Weighted clusters for the spin-1/2 Heisenberg model on the kagome lattice with fully connected hexagons, J = (−1, 0.6, 1)

Spins 1/2 sit on the infinite kagome lattice with fully connected hexagons. Its 2D cell has three sites (A1 to A3), and A2(0,−1) is A2 shifted by (0,−1) cells. Each cell's 15 bonds form three symmetry classes:
class 1, J₁ = −1: A1–A2, A1–A2(0,−1), A1–A3, A1–A3(1,−1), A2–A3, A2–A3(1,0) (making a connected net)
class 2, J₂ = 0.6: A1–A2(−1,0), A1–A2(1,−1), A1–A3(1,0), A1–A3(0,−1), A2–A3(0,1), A2–A3(1,−1) (second neighbours, making separate nets)
class 3, J₃ = 1: A1–A1(1,0), A2–A2(1,−1), A3–A3(0,1) (diameters of the hexagons, making chains)
H = Σ J Sᵢ·Sⱼ counts each bond once, with ħ = 1. Bound the ground-state energy per site, e.

Bounds are rounded outwards (lower ones down, upper ones up). Unless stated otherwise, gaps and percentages come from the printed numbers.

Let c₁, c₂, c₃ be the means of ⟨S·S⟩ over each class. Then e = −2c₁ + 1.2 c₂ + c₃. Adding angular momenta shows −c₁ ≥ −1/4 on a bond, 2c₂ + 2c₃ ≥ −3/2 on a four-arm star (A1, A1(1,0), A1(−1,0), A2(−1,0), A3(1,0)) and 4c₂ + 2c₃ ≥ −2 on a six-arm star (A1, A1(1,0), A1(−1,0), A2(−1,0), A3(1,0), A3(0,−1), A2(1,−1)). Multiplying by 2, 0.4 and 0.1 and summing gives e ≥ −1.3000.

Any state bounds e from above. These repeat a unit along the given cell vectors, perhaps with commuting or disjoint gates on top, so that interval arithmetic can evaluate them on the infinite lattice.
optimized unit | repeated by | e ≤
twelve unentangled spins | (2,0) (0,2) | −0.65 + 10⁻⁶
twelve spins with 60 commuting gates exp(−iθSᶻSᶻ), one a bond, in local axes | (2,0) (0,2) | −0.7384
one 16-site and one 8-site cluster | (2,0) (2,−4) | −0.7074
one 12-site cluster joined by three 4-site gates | (2,0) (0,2) | −0.7457

For Anderson's cluster bound, spread one cell's total couplings, −6 for c₁, 3.6 for c₂ and 3 for c₃, over the matching terms in a cluster, to make an operator W. Averaged over its symmetry copies, ⟨W⟩ = 3e in the ground state, so e ≥ λ/3 for its lowest eigenvalue λ. The weights can be tuned, and other terms added with weights that cancel over equivalent places, since neither changes that average. These are six of 50 clusters tried with tuned weights, each the best trade-off of bound and simplicity in its size range, except IV, picked as a weaker contrast:
I, a tetrahedron with one of its 20 neighbours: A1, A3, A2(−1,0), A3(0,−1), A3(0,−2)
II, a tetrahedron with four of its 19 neighbours: A1, A3, A1(−1,0), A2(−1,0), A2(0,−1), A3(0,−1), A3(0,1), A2(−2,1)
III, a tetrahedron with seven of its 19 neighbours: A1, A3, A1(−1,0), A2(−1,0), A1(−1,1), A2(0,−1), A3(0,−1), A2(−1,1), A3(−1,1), A3(0,1), A2(−2,1)
IV, a 6-site simplex with six of its 24 neighbours: A1, A3, A1(−1,0), A2(−1,0), A2(0,−1), A3(0,−1), A2, A1(0,−1), A3(−1,0), A1(−1,1), A2(−1,−1), A3(1,−1)
V, a tetrahedron with nine of its 19 neighbours: A1, A3, A1(−1,0), A2(−1,0), A1(−1,1), A2(0,−1), A3(0,−1), A2(−1,1), A3(−1,1), A1(0,1), A1(−2,1), A3(0,1), A2(−2,1)
VI, A1 with its ten neighbours and four further sites: A1, A1(1,0), A1(−1,0), A1(2,0), A1(−2,0), A2, A3, A2(0,−1), A3(1,−1), A2(−1,0), A3(1,0), A3(0,−1), A2(1,−1), A1(3,0), A1(−3,0)

The table has certified lower bounds on e, with the number of free weights in brackets. The gap is from a row's best bound to the best trial state's energy, relative to that energy's magnitude, 0.7457.
cluster | sites | bonds by class | equal weights | tuned weights | added pair terms | added four-site terms | gap | seconds
I | 5 | 2+3+2 | −1.0771 | −0.9546 (2) | none free | none free | 28% | <0.1
II | 8 | 6+6+5 | −0.9552 | −0.9145 (7) | −0.9085 (9) | −0.9014 (56) | 21% | 0.3
III | 11 | 13+10+5 | −0.9886 | −0.8838 (13) | −0.8749 (21) | not run | 17% | 0.5
IV | 12 | 18+12+3 | −1.1564 | −1.0411 (2) | none free | −1.0408 (5) | 40% | 0.4
V | 13 | 15+14+7 | −0.9377 | −0.8665 (17) | −0.8605 (33) | not run | 15% | 3
VI | 15 | 14+12+10 | −0.9801 | −0.8704 (9) | −0.8593 (19) | not run | 15% | 13
On VI, tuned weights close 47% of the gap from −0.9801 and added pair terms 4.7%. The 11 sites of III beat the 12 of IV by 0.1659.

Number the sites of VI from 1 to 15. Each row's terms share its weight evenly.
for | terms | equal weight | mean in a ground state of that W | tuned weight
c₁ | 1–6, 1–7, 1–8, 1–9 | −12/7 | 0.121 | −2.82
c₁ | 2–11, 2–13, 3–10, 3–12 | −12/7 | 0.124 | −1.22
c₁ | 6–7, 8–9 | −6/7 | 0.166 | 0
c₁ | 6–11, 7–10, 8–12, 9–13 | −12/7 | 0.143 | −1.96
c₂ | 1–10, 1–11, 1–12, 1–13 | 1.2 | −0.169 | 2.22
c₂ | 2–6, 2–9, 3–7, 3–8 | 1.2 | −0.179 | 0.62
c₂ | 6–9, 7–8 | 0.6 | −0.218 | 0.36
c₂ | 10–12, 11–13 | 0.6 | −0.228 | 0.4
c₃ | 1–2, 1–3 | 0.6 | −0.382 | 2.35
c₃ | 2–4, 3–5 | 0.6 | −0.282 | 0.84
c₃ | 4–14, 5–15 | 0.6 | −0.642 | 0.19
c₃ | 6–13, 7–12, 8–10, 9–11 | 1.2 | −0.555 | −0.38
Equal weights let c₃ be −0.642 on 4–14 but −0.282 on the equivalent 2–4. Tuning gives these two terms the weights 0.095 and 0.42, and both means become −0.405 in a mixture of the tuned W's lowest states. For total Sᶻ = 1/2, 3/2, 5/2, 7/2, 9/2, W's lowest levels are −2.6111, −2.5939, −2.5763, −2.4702, −2.4037, and no other sector goes below the least of them. With these rounded weights, interval Cholesky factorization proves W ≥ −2.6111, so e ≥ −0.8704.

That optimum still tells apart operators that the lattice makes equivalent. Added terms equalize the sets (a), (b) and (c) in turn, each the best of up to four tried, using five of the ten further free weights.
set | added terms | mean just before its turn | weight
(a) | S·S on 2–7, 2–8, 3–6, 3–9 | −0.154 | 0.354
(a) | S·S on 4–11, 4–13, 5–10, 5–12 | −0.163 | −0.043
(a) | S·S on 6–12, 7–13, 8–11, 9–10 | −0.248 | −0.311
(b) | S·S on 6–8, 7–9 | 0.023 | 0.308
(b) | S·S on 6–10, 7–11, 8–13, 9–12 | −0.072 | −0.308
(c) | S·S on 1–4, 1–5 | 0.217 | −0.686
(c) | S·S on 2–3 | 0.224 | 0.686
(c) | S·S on 2–14, 3–15 | 0.211 | 0
The twelve earlier weights are now −3.58, −0.777, 0.302, −1.945, 2.536, 0.503, 0.278, 0.283, 2.6, 0.593, 0.196, −0.389. With this rounding, W ≥ −2.5790, so e ≥ −0.8597, a gain of 0.0107. With unrounded weights, the three steps bring 43%, 49% and 8% of the gain. The table's −0.8593 comes from a separate certificate, with all 19 free weights tuned to seven decimals.

The best lower bound is the table's entry for VI with added pair terms, whose certificate isn't printed. So −0.8593 ≤ e ≤ −0.7457, which is 0.0957 to 0.2093 below the unentangled state's −0.65.
uncertified mean | optimum of cluster VI | best trial state | difference × coefficient in e
c₁ | 0.1278 | 0.1152 | 0.0252
c₂ | −0.1705 | −0.1361 | 0.0413
c₃ | −0.3990 | −0.3520 | 0.0470
The last column adds up to 0.1135, which differs from cluster VI's gap of 0.1136 owing to rounding.

Retuning cluster V, without added terms, at other values of J₃ gives these bounds, beside its uncertified means:
J₃ | e ≥ | c₁ | c₂ | c₃
0.25 | −0.5732 | 0.13 | −0.19 | −0.36
0.5 | −0.6659 | 0.13 | −0.18 | −0.38
0.75 | −0.7642 | 0.13 | −0.17 | −0.40
1.25 | −0.9717 | 0.13 | −0.16 | −0.43
1.5 | −1.0792 | 0.12 | −0.15 | −0.43
2 | −1.2995 | 0.12 | −0.14 | −0.45
Used as a trial state at another J₃, the original ground state has energy e + (c₃)(J₃ − 1), which can't be below that row's bound. Since e ≤ −0.7457, J₃ = 2 gives c₃ ≥ (−1.2995 + 0.7457)/1 ≥ −0.554 and J₃ = 0.25 gives c₃ ≤ (−0.5732 + 0.7457)/(−0.75) ≤ −0.230.